A Schur complement for the Ising model in a tilted field on an open chain of three sites

The bonds ⟨ij⟩ are 1–2, 2–3. With Pauli matrices, H = Σ J ZᵢZⱼ − Σ h Xᵢ − Σ b Zᵢ. Enclose the lowest eigenvalue E₀ for
  (a) J = 1; h = 2; b = 1
  (b) J = −1; h = 3; b = 3

Bounds, including intermediate ones, are rounded outwards (lower ones down, upper ones up). Percentages come from the rounded numbers as printed.

(a) No off-diagonal element is positive, so by Perron–Frobenius some ground state is nonnegative and has every symmetry. Up to the site permutation (1 3), the amplitudes (with their weights) are ψ₁ on ↑↑↑ (1), ψ₂ on ↓↑↑ (2), ψ₃ on ↑↓↑ (1), ψ₄ on ↓↓↑ (2), ψ₅ on ↓↑↓ (1), ψ₆ on ↓↓↓ (1). The weight w counts the configurations that share an amplitude. H is symmetric for the squared norm Σ wψ², and ⟨H⟩ = Σ wψ(Hψ)/Σ wψ². On the amplitudes, H acts as
  (Hψ)₁ = −ψ₁ − 4ψ₂ − 2ψ₃
  (Hψ)₂ = −2ψ₁ − ψ₂ − 2ψ₄ − 2ψ₅
  (Hψ)₃ = −2ψ₁ − 3ψ₃ − 4ψ₄
  (Hψ)₄ = −2ψ₂ − 2ψ₃ + ψ₄ − 2ψ₆
  (Hψ)₅ = −4ψ₂ − ψ₅ − 2ψ₆
  (Hψ)₆ = −4ψ₄ − 2ψ₅ + 5ψ₆

Single out ψ₃, which has the lowest diagonal entry. Call its index a, and write Hₐₖ for the coefficient of ψₖ in (Hψ)ₐ. The block Q of the other amplitudes has no positive off-diagonal element. So for any positive vector u, it exceeds the diagonal matrix of the ratios dₖ = (Qu)ₖ/uₖ by a sum of squares. Eliminating those amplitudes then proves H ≥ E, if E is below every dₖ and Σₖ HₐₖHₖₐ/(dₖ − E) ≤ Hₐₐ − E. With u = (29, 24, 18, 21, 10) the ratios are −125/29, −20/3, −25/9, −137/21, −32/5, and E = −6.71 passes:
  4/(−125/29 + 6.71) + 8/(−25/9 + 6.71) ≤ 3.7014 ≤ −3 + 6.71 = 3.71.

For an upper bound, ψ = (10, 8, 12, 6, 7, 3) has Hψ = (−66, −54, −80, −40, −45, −23) and ⟨H⟩ = (−660 − 864 − 960 − 480 − 315 − 69)/(100 + 128 + 144 + 72 + 49 + 9) = −1674/251 ≤ −6.6693. Second-order perturbation theory, Hₐₐ − Σₖ HₐₖHₖₐ/(Hₖₖ − Hₐₐ), gives −3 − 2 − 2 = −7, provably too low.

Hence −6.71 ≤ E₀ ≤ −6.6693, a gap of 1.1% of the trial energy's depth below the best unsymmetrized configuration (at −3). Numerically (uncertified) E₀ ≈ −6.6717, so the lower bound has 94% of the slack.

(b) Now
  (Hψ)₁ = −11ψ₁ − 6ψ₂ − 3ψ₃
  (Hψ)₂ = −3ψ₁ − 3ψ₂ − 3ψ₄ − 3ψ₅
  (Hψ)₃ = −3ψ₁ − ψ₃ − 6ψ₄
  (Hψ)₄ = −3ψ₂ − 3ψ₃ + 3ψ₄ − 3ψ₆
  (Hψ)₅ = −6ψ₂ + 5ψ₅ − 3ψ₆
  (Hψ)₆ = −6ψ₄ − 3ψ₅ + 7ψ₆

Single out ψ₁. With u = (1, …, 1) the ratios are −9, −7, −6, −4, −2, and E = −15.11 passes:
  18/(−9 + 15.11) + 9/(−7 + 15.11) ≤ 4.0558 ≤ −11 + 15.11 = 4.11.

With u = (4, 4, 2, 2, 1) the ratios are −6, −4, −21/2, −17/2, −11, and E = −14.11 passes:
  18/(−6 + 14.11) + 9/(−4 + 14.11) ≤ 3.1097 ≤ −11 + 14.11 = 3.11.

For an upper bound, ψ = (17, 6, 5, 2, 2, 1) has Hψ = (−238, −81, −68, −30, −29, −11) and ⟨H⟩ = (−4046 − 972 − 340 − 120 − 58 − 11)/(289 + 72 + 25 + 8 + 4 + 1) = −1849/133 ≤ −13.9022. Second-order perturbation theory gives −11 − 9/4 − 9/10 = −14.15, provably too low.

Hence −14.11 ≤ E₀ ≤ −13.9022, a gap of 7.2% of the trial energy's depth below the best unsymmetrized configuration (at −11). Numerically E₀ ≈ −13.9067, so the lower bound has 98% of the slack.